Li₂He⁶⁺ as an unsymmetric line: a lower bound from the local energy of a Jastrow function, built term by term from a shortlist

Two electrons move around these fixed nuclei, with positions (x, y, z) in bohr:
  1: charge 2 at (0, 0, 0.17)
  2: charge 3 at (0, 0, 1.17)
  3: charge 3 at (0, 0, −1.23)
E is the ground-state energy. In atomic units, without the constant repulsion between the nuclei, H = −∇²/2 + V, where ∇ acts on the coordinates of both electrons, u is the distance between them, and V is 1/u plus the sum over electrons and nuclei of −(charge)/(distance). Write Δ for ∇².
A variational calculation with many Gaussians gives −14.954, a little above E (computed). The task is to prove a lower bound without a basis set.

Terms that are alike share a coefficient, and are written as sums:
  Σ is over all the nuclei
  Σ_A is over nucleus 1
  Σ_B is over nucleus 2
  Σ_C is over nucleus 3
  Σ_L is over the pair (1, 3), 1.4 apart
  Σ_M is over the pair (2, 3), 2.4 apart
Inside a sum, a is an electron's distance from the first nucleus and b from the second. So |∇a| = 1 and Δa = 2/a, and c = ∇a·∇b is the cosine of the angle between the directions to the two nuclei. Also r² = x² + y² + z². A term for one electron stands for its sum over both.
Terms for both electrons depend on u and, inside a sum, on the electrons' distances a₁ and a₂ from the nucleus, on Hylleraas's coordinates s = a₁ + a₂ and t = a₁ − a₂, and on the scalar product h of their positions measured from it. In those terms p = a₁a₂, and c is instead h/p, the cosine of the angle between the electrons. Then
  |∇s|² = 2, |∇t|² = 2, |∇u|² = 2, |∇h|² = (s² + t²)/2, ∇s·∇t = 0, ∇s·∇u = s(1 − c)/u, ∇s·∇h = sc, ∇t·∇u = t(1 + c)/u, ∇t·∇h = −tc, ∇u·∇h = −u, Δs = 2s/p, Δt = −2t/p, Δu = 4/u, Δh = 0.

The local energy of φ = exp(−S) is
  W = Hφ/φ = V + ΔS/2 − |∇S|²/2.
For any state ψ, integration by parts gives ⟨ψ|H − W|ψ⟩ = ∫|∇ψ − ψ∇φ/φ|²/2 ≥ 0, so E ≥ inf W (Barta's inequality). Here S must be finite inside the region. It may have cusps, but no kink across a surface, which would add a delta function to W. W is concave in the coefficients of S, so optimizing them is a convex problem with one constraint for each configuration, and only a few constraints are active. Adding a multiple of f to S changes W at the rate Δf/2 − ∇S·∇f. It can raise the best bound by at most its coefficient times the sum of these rates, weighted by the active constraints' Lagrange multipliers. Limits are for ε → 0⁺. Where W diverges, the constraint is that its leading coefficient is not negative, and the rates are those of that coefficient. The rates use the printed coefficients. Multipliers and optimized values are only computed. The multipliers add up to 1, apart from those where W diverges, and negligible ones are left out. “Proved” means that W ≥ the bound was verified for all configurations by interval arithmetic on boxes, with 1/r as a coordinate far away, and with each pole bounded through its coefficient. In six dimensions that is costly, so only the last S is proved. To keep it affordable, the optimization holds the coefficient of each pole at a nucleus above 0.036, and that of 1/u above 0.15. The proved bound is rounded down, and the gaps and the final percentage come from the printed energies.

Start with S = α Σ_A(a) + β Σ_B(a) + γ Σ_C(a), a product of orbitals on all the nuclei. W's poles at the nuclei must not be negative, so α ≥ 2, β ≥ 3 and γ ≥ 3. But far away all the ∇a are parallel, so |∇S|² tends to at least 128, and the best bound is only −64. S needs each cusp only near its own nucleus.

The first new term comes from a scan of logarithms and reciprocals of sums over the nuclei, with constants sized from the charges and the variational calculation. Every candidate in turn is added, with all the coefficients roughly optimized, and one is picked by how much of the gap to the computed E it closes, with a penalty for its length. The other candidates shown are sampled afterwards, favouring those that gain, but leaving out any that beat it or nearly tie.

Round 1. About 170 candidates are tried for a term δf, including these:
  f = ln(Σ_A(exp(−6a)) + Σ_B(exp(−6a)) + 0.7 Σ_C(exp(−6a))).
  f = 1/Σ(1/(1 + a)), for which, with m for the sum, ∇m = Σ((−1/(1 + a)²)∇a), Δm = Σ(2/(1 + a)³ − 2/(a(1 + a)²)) and Δf = 2|∇m|²/m³ − Δm/m².
  f = ln(Σ_A(exp(−1.5a)) + 2 Σ_B(exp(−1.5a)) + Σ_C(exp(−1.5a))).
  f = 1/Σ(1/(2 + a)), for which, with m for the sum, ∇m = Σ((−1/(2 + a)²)∇a), Δm = Σ(2/(2 + a)³ − 2/(a(2 + a)²)) and Δf = 2|∇m|²/m³ − Δm/m².
  f = ln(Σ(1/(2 + a)⁴)), for which, with m for the sum, ∇m = Σ((−4/(2 + a)⁵)∇a), Δm = Σ(20/(2 + a)⁶ − 8/(a(2 + a)⁵)) and Δf = Δm/m − |∇m|²/m².
With all the coefficients optimized again:
  f | best δ | bound
  ln(Σ_A(exp(−6a)) + Σ_B(exp(−6a)) + 0.7 Σ_C(exp(−6a))) | −0.34 | −20.5
  1/Σ(1/(1 + a)) | 12 | −17.4
  ln(Σ_A(exp(−1.5a)) + 2 Σ_B(exp(−1.5a)) + Σ_C(exp(−1.5a))) | −2.3 | −15.8
  1/Σ(1/(2 + a)) | 19 | −16.8
  ln(Σ(1/(2 + a)⁴)) | −1.9 | −17.1
Keep ln(Σ_A(exp(−1.5a)) + 2 Σ_B(exp(−1.5a)) + Σ_C(exp(−1.5a))), so that S = α Σ_A(a) + β Σ_B(a) + γ Σ_C(a) + δ ln(Σ_A(exp(−1.5a)) + 2 Σ_B(exp(−1.5a)) + Σ_C(exp(−1.5a))).
Refined further, the optimum has δ ≈ −2.33, γ ≈ 0.162, β ≈ −0.0147 and α ≈ −0.192, and before rounding gives inf W ≈ −15.86 (computed), which leaves a gap of 0.91 to the computed E.
At the optimum, the active constraints are:
  (1) electron 1 at (−0.294, 0.003, 1.116), 0.30 from nucleus 2; electron 2 at (0.343, 0, −1.211), 0.34 from nucleus 3; u ≈ 2.4: multiplier 1
  (2) electron 1 at (ε, 0, 0.17), on nucleus 1; electron 2 at (0.54, 0, 1.52), 0.64 from nucleus 2; u ≈ 1.5: εW → α − 0.956δ − 2 (to three digits), multiplier 0.28

Later terms often gain nothing until others are there, so a larger search, which is not shown, first makes a shortlist. From about 280 simple terms, sized in the same way, it adds many to S, picking each to reduce the mean square of W's shortfall below a goal near the computed E. It then drops the least useful of them until nine are left, and repeats the adding and dropping twice more.
The later rounds go back to the S of round 1, and only decide in what order to add these terms, and when to stop. Each optimizes roughly with every unused one, then fully with the three that look best, and keeps the best of those. Their pairs are tried too, and the best pair is kept instead if it does clearly better and none of the three gains much alone. Only then are the pairs shown, without near-ties. A few other terms are drawn at random for comparison. They are never kept, and are left out if they nearly tie with the best of the three, or beat it.

Round 2. The shortlist has nine candidates for a term ηf, and these look best:
  f = Σ_B(ln(0.5 + a²)), Δf = Σ_B(6/(0.5 + a²) − 4a²/(0.5 + a²)²).
  f = u/(1 + u), Δf = 4/(u(1 + u)) − 8/(1 + u)² + 4u/(1 + u)³.
  f = ln(0.5 Σ_A(exp(−2.5a)) + Σ_B(exp(−2.5a)) + Σ_C(exp(−2.5a))).
Others, for comparison:
  f = ln(Σ_A(exp(−4a)) + Σ_B(exp(−4a)) + 2 Σ_C(exp(−4a))).
  f = ln(Σ_A(exp(−2.5a)) + Σ_B(exp(−2.5a)) + 30 Σ_C(exp(−2.5a))).
  f = Σ(u²/(1 + s)³), Δf = Σ(12/(1 + s)³ − 12s(1 − c)/(1 + s)⁴ − 6su²/(p(1 + s)⁴) + 24u²/(1 + s)⁵).
With all the coefficients optimized again:
  f | rates at (1), (2) | weighted sum | best η | bound
  Σ_B(ln(0.5 + a²)) | 1.2, 0 | 1.2 | 0.067 | −15.80
  u/(1 + u) | −0.15, 0 | −0.15 | −0.43 | −15.84
  ln(0.5 Σ_A(exp(−2.5a)) + Σ_B(exp(−2.5a)) + Σ_C(exp(−2.5a))) | −0.20, −2.0 | −0.76 | −0.43 | −15.62
  ln(Σ_A(exp(−4a)) + Σ_B(exp(−4a)) + 2 Σ_C(exp(−4a))) | −0.53, −3.9 | −1.6 | −0.070 | −15.76
  ln(Σ_A(exp(−2.5a)) + Σ_B(exp(−2.5a)) + 30 Σ_C(exp(−2.5a))) | 0.464, −1.26 | 0.11 | no gain (meaning under about 1% of what is left to gain)
  Σ(u²/(1 + s)³) | −0.23, −0.17 | −0.28 | no gain
Keep ln(0.5 Σ_A(exp(−2.5a)) + Σ_B(exp(−2.5a)) + Σ_C(exp(−2.5a))), so that S = α Σ_A(a) + β Σ_B(a) + γ Σ_C(a) + δ ln(Σ_A(exp(−1.5a)) + 2 Σ_B(exp(−1.5a)) + Σ_C(exp(−1.5a))) + η ln(0.5 Σ_A(exp(−2.5a)) + Σ_B(exp(−2.5a)) + Σ_C(exp(−2.5a))).
Refined further, the optimum has η ≈ −0.432, δ ≈ −1.45, γ ≈ 0.178, β ≈ 0.0621 and α ≈ −0.0974, and before rounding gives inf W ≈ −15.62 (computed), which leaves a gap of 0.67.
At the optimum, the active constraints are:
  (1) electron 1 at (0.38, 0, −1.3), 0.39 from nucleus 3; electron 2 at (−0.22, 0, 0.8), 0.43 from nucleus 2; u ≈ 2.2: multiplier 0.71
  (2) electron 1 at (−0.1, 0, 1.34), 0.20 from nucleus 2; electron 2 at (0.46, 0, 0.2), 0.46 from nucleus 1; u ≈ 1.3: multiplier 0.26
  (3) electron 1 at (−0.01, 0, 1.32), 0.15 from nucleus 2; electron 2 at (0.37, 0, −1.28), 0.37 from nucleus 3; u ≈ 2.6: multiplier 0.03
  (4) electron 1 at (ε, 0, 1.17), on nucleus 2; electron 2 at (0.47, 0, −0.05), 0.52 from nucleus 1; u ≈ 1.3: εW → β − 1.33δ − 2.4η − 3 (to three digits), multiplier 0.006

Round 3. The shortlist has eight candidates for a term ζf, and these look best:
  f = ln(Σ_A(exp(−4a)) + 0.03 Σ_B(exp(−4a)) + Σ_C(exp(−4a))).
  f = Σ_L(ln(a + b)), Δf = Σ_L(2/(a(a + b)) + 2/(b(a + b)) − 2(1 + c)/(a + b)²).
  f = z²/√(0.2 + r²), Δf = −7z²/((0.2 + r²)√(0.2 + r²)) + 3r²z²/((0.2 + r²)²√(0.2 + r²)) + 2/√(0.2 + r²).
Others, for comparison:
  f = Σ_C(√(0.05 + a²)), Δf = Σ_C(3/√(0.05 + a²) − a²/((0.05 + a²)√(0.05 + a²))).
  f = ln(Σ_A(exp(−1.5a)) + Σ_B(exp(−1.5a)) + 0.1 Σ_C(exp(−1.5a))).
With all the coefficients optimized again:
  f | rates at (1), (2), (3), (4) | weighted sum | best ζ | bound
  ln(Σ_A(exp(−4a)) + 0.03 Σ_B(exp(−4a)) + Σ_C(exp(−4a))) | −4.1, 0.59, −2.5, −2.5 | −2.8 | −0.036 | −15.58
  Σ_L(ln(a + b)) | −0.13, −1.7, −2.7, 0 | −0.62 | −0.14 | −15.56
  z²/√(0.2 + r²) | −0.095, −2.1, −5.0, 0 | −0.76 | −0.052 | −15.60
  Σ_C(√(0.05 + a²)) | 1.35, −2.20, −3.03, 0 | 0.30 | 0.067 | −15.61
  ln(Σ_A(exp(−1.5a)) + Σ_B(exp(−1.5a)) + 0.1 Σ_C(exp(−1.5a))) | 0.72, −0.74, −1.9, −1.2 | 0.25 | 0.18 | −15.59
Some pairs, as ζf + κg:
  f | g | best ζ, κ | bound
  ln(Σ_A(exp(−4a)) + 0.03 Σ_B(exp(−4a)) + Σ_C(exp(−4a))) | z²/√(0.2 + r²) | −0.035, −0.017 | −15.58
  Σ_L(ln(a + b)) | z²/√(0.2 + r²) | −0.13, −0.034 | −15.55
  Σ_L(ln(a + b)) | ln(Σ_A(exp(−4a)) + 0.03 Σ_B(exp(−4a)) + Σ_C(exp(−4a))) | −0.13, −0.027 | −15.52
Keep Σ_L(ln(a + b)) and ln(Σ_A(exp(−4a)) + 0.03 Σ_B(exp(−4a)) + Σ_C(exp(−4a))), so that S = α Σ_A(a) + β Σ_B(a) + γ Σ_C(a) + δ ln(Σ_A(exp(−1.5a)) + 2 Σ_B(exp(−1.5a)) + Σ_C(exp(−1.5a))) + η ln(0.5 Σ_A(exp(−2.5a)) + Σ_B(exp(−2.5a)) + Σ_C(exp(−2.5a))) + ζ Σ_L(ln(a + b)) + κ ln(Σ_A(exp(−4a)) + 0.03 Σ_B(exp(−4a)) + Σ_C(exp(−4a))).
Refined further, the optimum has κ ≈ −0.0272, ζ ≈ −0.132, η ≈ −0.573, δ ≈ −1.06, γ ≈ 0.268, β ≈ 0.216 and α ≈ −0.132, and before rounding gives inf W ≈ −15.53 (computed), which leaves a gap of 0.58.
At the optimum, the active constraints are:
  (1) electron 1 at (−0.33, 0, 1.24), 0.34 from nucleus 2; electron 2 at (0.37, 0, 0.32), 0.40 from nucleus 1; u ≈ 1.2: multiplier 0.901
  (2) electron 1 at (−0.25, 0, 1.11), 0.26 from nucleus 2; electron 2 at (0.09, 0, −0.25), 0.43 from nucleus 1; u ≈ 1.4: multiplier 0.06
  (3) electron 1 at (0, 0, −1.04), 0.19 from nucleus 3; electron 2 at (0, 0, 0.71), 0.46 from nucleus 2; u ≈ 1.8: multiplier 0.03
  (4) electron 1 at (0.33, 0, −1.37), 0.36 from nucleus 3; electron 2 at (−0.02, 0, 0.68), 0.49 from nucleus 2; u ≈ 2.1: multiplier 0.009
  (5) electron 1 at (ε, 0, −1.23), on nucleus 3; electron 2 at (0.07, 0, 0.6), 0.44 from nucleus 1; u ≈ 1.8: εW → γ − 1.27δ − 2.46η + 0.714ζ − 3.99κ − 3 (to three digits), multiplier 0.27

Round 4. The shortlist has six candidates for a term νf, and these look best:
  f = Σ(h/(0.5 + s)³), Δf = Σ(−6hs/(p(0.5 + s)⁴) − 6sc/(0.5 + s)⁴ + 24h/(0.5 + s)⁵).
  f = u/(1 + u).
  f = u/(0.5 + u), Δf = 4/(u(0.5 + u)) − 8/(0.5 + u)² + 4u/(0.5 + u)³.
Others, for comparison:
  f = Σ_L(ln(0.05 + ab)), Δf = Σ_L(2a/(b(0.05 + ab)) + 2b/(a(0.05 + ab)) + 2c/(0.05 + ab) − a²/(0.05 + ab)² − b²/(0.05 + ab)² − 2abc/(0.05 + ab)²).
  f = Σ_B(u²/(1 + s)²), Δf = Σ_B(12/(1 + s)² − 8s(1 − c)/(1 + s)³ − 4su²/(p(1 + s)³) + 12u²/(1 + s)⁴).
  f = Σ_A(u/(0.5 + s)²), Δf = Σ_A(4/(u(0.5 + s)²) − 4s(1 − c)/(u(0.5 + s)³) − 4su/(p(0.5 + s)³) + 12u/(0.5 + s)⁴).
With all the coefficients optimized again:
  f | rates at (1), (2), (3), (4), (5) | weighted sum | best ν | bound
  Σ(h/(0.5 + s)³) | 0.83, 0.42, −0.35, 0.18, 0 | 0.76 | 0.13 | −15.45
  u/(1 + u) | −0.72, −0.23, 0.53, −0.070, 0 | −0.65 | −0.38 | −15.41
  u/(0.5 + u) | −0.66, −0.21, 0.38, −0.060, 0 | −0.60 | −0.21 | −15.43
  Σ_L(ln(0.05 + ab)) | −2.7, 1.3, 8.8, −0.69, 28 | 5.5 | no gain
  Σ_B(u²/(1 + s)²) | −1.0, −0.047, 1.0, 0.27, 0 | −0.87 | −0.087 | −15.46
  Σ_A(u/(0.5 + s)²) | −0.37, −0.65, −0.94, −0.32, 0 | −0.40 | −0.11 | −15.48
Keep u/(1 + u), so that S = α Σ_A(a) + β Σ_B(a) + γ Σ_C(a) + δ ln(Σ_A(exp(−1.5a)) + 2 Σ_B(exp(−1.5a)) + Σ_C(exp(−1.5a))) + η ln(0.5 Σ_A(exp(−2.5a)) + Σ_B(exp(−2.5a)) + Σ_C(exp(−2.5a))) + ζ Σ_L(ln(a + b)) + κ ln(Σ_A(exp(−4a)) + 0.03 Σ_B(exp(−4a)) + Σ_C(exp(−4a))) + νu/(1 + u).
Refined further, the optimum has ν ≈ −0.378, κ ≈ −0.0249, ζ ≈ −0.16, η ≈ −0.601, δ ≈ −1.03, γ ≈ 0.266, β ≈ 0.186 and α ≈ −0.0431, and before rounding gives inf W ≈ −15.41 (computed), which leaves a gap of 0.46.
At the optimum, the active constraints are:
  (1) electron 1 at (0.27, 0, 1.18), 0.27 from nucleus 2; electron 2 at (0.41, 0, −1.53), 0.51 from nucleus 3; u ≈ 2.7: multiplier 0.27
  (2) electron 1 at (0.03, 0, −1.01), 0.22 from nucleus 3; electron 2 at (0.11, 0, 0.71), 0.47 from nucleus 2; u ≈ 1.7: multiplier 0.2
  (3) electron 1 at (0.25, 0, 1.12), 0.25 from nucleus 2; electron 2 at (0.55, 0, −0.07), 0.60 from nucleus 1; u ≈ 1.2: multiplier 0.17
  (4) electron 1 at (0.18, 0, 0.7), 0.50 from nucleus 2; electron 2 at (0.38, 0, −1.61), 0.54 from nucleus 3; u ≈ 2.3: multiplier 0.15
  (5) electron 1 at (0.04, 0.01, 1.39), 0.22 from nucleus 2; electron 2 at (0.31, 0, −1.64), 0.51 from nucleus 3; u ≈ 3.0: multiplier 0.12
  (6) electron 1 at (0.26, 0, 1.1), 0.27 from nucleus 2; electron 2 at (0.12, 0, −0.35), 0.53 from nucleus 1; u ≈ 1.5: multiplier 0.09

Round 5. The shortlist has five candidates for a term τf, and these look best:
  f = Σ_B(ln(0.5 + a²)).
  f = Σ(h/(0.5 + s)³).
  f = z²/√(0.2 + r²).
Others, for comparison:
  f = Σ_M(a/(a + b)), Δf = Σ_M(2/(a(a + b)) − 2(2 + c)/(a + b)² − 2a/(b(a + b)²) + 4a(1 + c)/(a + b)³).
  f = Σ_B(√(0.5 + a²)), Δf = Σ_B(3/√(0.5 + a²) − a²/((0.5 + a²)√(0.5 + a²))).
With all the coefficients optimized again:
  f | rates at (1), (2), (3), (4), (5), (6) | weighted sum | best τ | bound
  Σ_B(ln(0.5 + a²)) | 0.34, 3.8, 1.0, −0.39, 0.48, 1.7 | 1.2 | 0.056 | −15.359
  Σ(h/(0.5 + s)³) | 0.013, −0.33, −0.53, 0.069, 0.37, 0.034 | −0.095 | no gain
  z²/√(0.2 + r²) | −3.0, 2.2, 1.2, −2.2, −7.3, −0.69 | −1.4 | −0.045 | −15.363
  Σ_M(a/(a + b)) | 0.46, −0.54, −0.023, 0.45, 0.56, −0.31 | 0.12 | 0.11 | −15.400
  Σ_B(√(0.5 + a²)) | −1.24, 3.58, 0.253, −1.55, −1.60, 0.802 | 0.072 | no gain
Keep Σ_B(ln(0.5 + a²)), so that S = α Σ_A(a) + β Σ_B(a) + γ Σ_C(a) + δ ln(Σ_A(exp(−1.5a)) + 2 Σ_B(exp(−1.5a)) + Σ_C(exp(−1.5a))) + η ln(0.5 Σ_A(exp(−2.5a)) + Σ_B(exp(−2.5a)) + Σ_C(exp(−2.5a))) + ζ Σ_L(ln(a + b)) + κ ln(Σ_A(exp(−4a)) + 0.03 Σ_B(exp(−4a)) + Σ_C(exp(−4a))) + νu/(1 + u) + τ Σ_B(ln(0.5 + a²)).
Refined further, the optimum has τ ≈ 0.054, ν ≈ −0.425, κ ≈ −0.0332, ζ ≈ −0.152, η ≈ −0.572, δ ≈ −1.03, γ ≈ 0.302, β ≈ 0.204 and α ≈ −0.101, and before rounding gives inf W ≈ −15.36 (computed), which leaves a gap of 0.41.
At the optimum, the active constraints with the largest multipliers, apart from those where W diverges, are:
  (1) electron 1 at (0.35, 0, 1.11), 0.36 from nucleus 2; electron 2 at (0.39, 0, −1.46), 0.45 from nucleus 3; u ≈ 2.6: multiplier 0.43
  (2) electron 1 at (0.35, 0, 0.34), 0.39 from nucleus 1; electron 2 at (−0.06, 0, 1.88), 0.71 from nucleus 2; u ≈ 1.6: multiplier 0.17
  (3) electron 1 at (0.25, 0, 1.04), 0.28 from nucleus 2; electron 2 at (0.09, 0, −0.39), 0.57 from nucleus 1; u ≈ 1.4: multiplier 0.16
  (4) electron 1 at (0.05, 0, −1.01), 0.23 from nucleus 3; electron 2 at (0.18, 0, 0.69), 0.51 from nucleus 2; u ≈ 1.7: multiplier 0.15

Round 6. The shortlist has four candidates for a term ξf, and these look best:
  f = Σ_M(ln(0.05 + ab)), Δf = Σ_M(2a/(b(0.05 + ab)) + 2b/(a(0.05 + ab)) + 2c/(0.05 + ab) − a²/(0.05 + ab)² − b²/(0.05 + ab)² − 2abc/(0.05 + ab)²).
  f = z²/√(0.2 + r²).
  f = u/(0.5 + u).
Others, for comparison:
  f = √(0.5 + r²), Δf = 3/√(0.5 + r²) − r²/((0.5 + r²)√(0.5 + r²)).
  f = ln(Σ_A(exp(−1.5a)) + Σ_B(exp(−1.5a)) + 5 Σ_C(exp(−1.5a))).
  f = Σ_A(t²/(0.5 + u)²), Δf = Σ_A(4/(0.5 + u)² − 4t²/(p(0.5 + u)²) − 8t²(2 + c)/(u(0.5 + u)³) + 12t²/(0.5 + u)⁴).
With all the coefficients optimized again:
  f | best ξ | bound
  Σ_M(ln(0.05 + ab)) | 0.00062 | −15.35
  z²/√(0.2 + r²) | −0.041 | −15.34
  u/(0.5 + u) | no gain
  √(0.5 + r²) | no gain
  ln(Σ_A(exp(−1.5a)) + Σ_B(exp(−1.5a)) + 5 Σ_C(exp(−1.5a))) | −0.093 | −15.35
  Σ_A(t²/(0.5 + u)²) | no gain
Keep z²/√(0.2 + r²), so that S = α Σ_A(a) + β Σ_B(a) + γ Σ_C(a) + δ ln(Σ_A(exp(−1.5a)) + 2 Σ_B(exp(−1.5a)) + Σ_C(exp(−1.5a))) + η ln(0.5 Σ_A(exp(−2.5a)) + Σ_B(exp(−2.5a)) + Σ_C(exp(−2.5a))) + ζ Σ_L(ln(a + b)) + κ ln(Σ_A(exp(−4a)) + 0.03 Σ_B(exp(−4a)) + Σ_C(exp(−4a))) + νu/(1 + u) + τ Σ_B(ln(0.5 + a²)) + ξz²/√(0.2 + r²).
Refined further, the optimum has ξ ≈ −0.038, τ ≈ 0.0378, ν ≈ −0.425, κ ≈ −0.0316, ζ ≈ −0.174, η ≈ −0.63, δ ≈ −0.878, γ ≈ 0.368, β ≈ 0.278 and α ≈ −0.0871, and before rounding gives inf W ≈ −15.34 (computed), which leaves a gap of 0.39.
At the optimum, the active constraints with the largest multipliers, apart from those where W diverges, are:
  (1) electron 1 at (0.23, 0, 1.09), 0.24 from nucleus 2; electron 2 at (0.43, 0, 0.13), 0.43 from nucleus 1; u ≈ 0.98: multiplier 0.52
  (2) electron 1 at (0.32, 0, 0.28), 0.34 from nucleus 1; electron 2 at (0.17, 0, 1.78), 0.63 from nucleus 2; u ≈ 1.5: multiplier 0.37
  (3) electron 1 at (0.22, 0, 0.66), 0.54 from nucleus 1; electron 2 at (0.61, 0, −1.51), 0.67 from nucleus 3; u ≈ 2.2: multiplier 0.07
  (4) electron 1 at (0.05, 0, 0.74), 0.43 from nucleus 2; electron 2 at (0.02, 0, −0.51), 0.68 from nucleus 1; u ≈ 1.3: multiplier 0.04

Round 7. The shortlist has three candidates for a term θf:
  f = Σ_M(ln(0.05 + ab)).
  f = u/(0.5 + u).
  f = Σ(h/(0.5 + s)³).
Others, for comparison:
  f = ln(Σ_A(exp(−3a)) + Σ_B(exp(−3a)) + 0.1 Σ_C(exp(−3a))).
  f = ln(Σ(1/(2 + a)²)), for which, with m for the sum, ∇m = Σ((−2/(2 + a)³)∇a), Δm = Σ(6/(2 + a)⁴ − 4/(a(2 + a)³)) and Δf = Δm/m − |∇m|²/m².
With all the coefficients optimized again:
  f | best θ | bound
  Σ_M(ln(0.05 + ab)) | 0.00081 | −15.32
  u/(0.5 + u) | no gain
  Σ(h/(0.5 + s)³) | −0.040 | −15.33
  ln(Σ_A(exp(−3a)) + Σ_B(exp(−3a)) + 0.1 Σ_C(exp(−3a))) | −0.015 | −15.33
  ln(Σ(1/(2 + a)²)) | no gain
Some pairs, as θf + ωg:
  f | g | best θ, ω | bound
  Σ(h/(0.5 + s)³) | u/(0.5 + u) | −0.18, 0.22 | −15.30
  Σ_M(ln(0.05 + ab)) | u/(0.5 + u) | 0.00088, 0.031 | −15.32
  Σ_M(ln(0.05 + ab)) | Σ(h/(0.5 + s)³) | 0.00066, −0.037 | −15.32
Keep Σ(h/(0.5 + s)³) and u/(0.5 + u), so that S = α Σ_A(a) + β Σ_B(a) + γ Σ_C(a) + δ ln(Σ_A(exp(−1.5a)) + 2 Σ_B(exp(−1.5a)) + Σ_C(exp(−1.5a))) + η ln(0.5 Σ_A(exp(−2.5a)) + Σ_B(exp(−2.5a)) + Σ_C(exp(−2.5a))) + ζ Σ_L(ln(a + b)) + κ ln(Σ_A(exp(−4a)) + 0.03 Σ_B(exp(−4a)) + Σ_C(exp(−4a))) + νu/(1 + u) + τ Σ_B(ln(0.5 + a²)) + ξz²/√(0.2 + r²) + θ Σ(h/(0.5 + s)³) + ωu/(0.5 + u).
Refined further, the optimum has ω ≈ 0.225, θ ≈ −0.182, ξ ≈ −0.0558, τ ≈ 0.0353, ν ≈ −0.876, κ ≈ −0.0278, ζ ≈ −0.167, η ≈ −0.596, δ ≈ −0.945, γ ≈ 0.375, β ≈ 0.278 and α ≈ −0.0701, and before rounding gives inf W ≈ −15.3 (computed), which leaves a gap of 0.35.
The search went on, but no later round gained much, so the rest of the shortlist is left unused.

With the coefficients rounded one at a time, optimizing the rest again, and with room left for the interval arithmetic,
  S = −0.08 Σ_A(a) + 0.285 Σ_B(a) + 0.372 Σ_C(a) − 0.93 ln(Σ_A(exp(−1.5a)) + 2 Σ_B(exp(−1.5a)) + Σ_C(exp(−1.5a))) − 0.6 ln(0.5 Σ_A(exp(−2.5a)) + Σ_B(exp(−2.5a)) + Σ_C(exp(−2.5a))) − 0.16 Σ_L(ln(a + b)) − 0.03 ln(Σ_A(exp(−4a)) + 0.03 Σ_B(exp(−4a)) + Σ_C(exp(−4a))) − 0.82u/(1 + u) + 0.04 Σ_B(ln(0.5 + a²)) − 0.05z²/√(0.2 + r²) − 0.17 Σ(h/(0.5 + s)³) + 0.2u/(0.5 + u)
is proved to give E ≥ −15.34. Without the electrons' repulsion the energy would be −16.127 (computed), so the bound recovers about 67% of what the repulsion adds.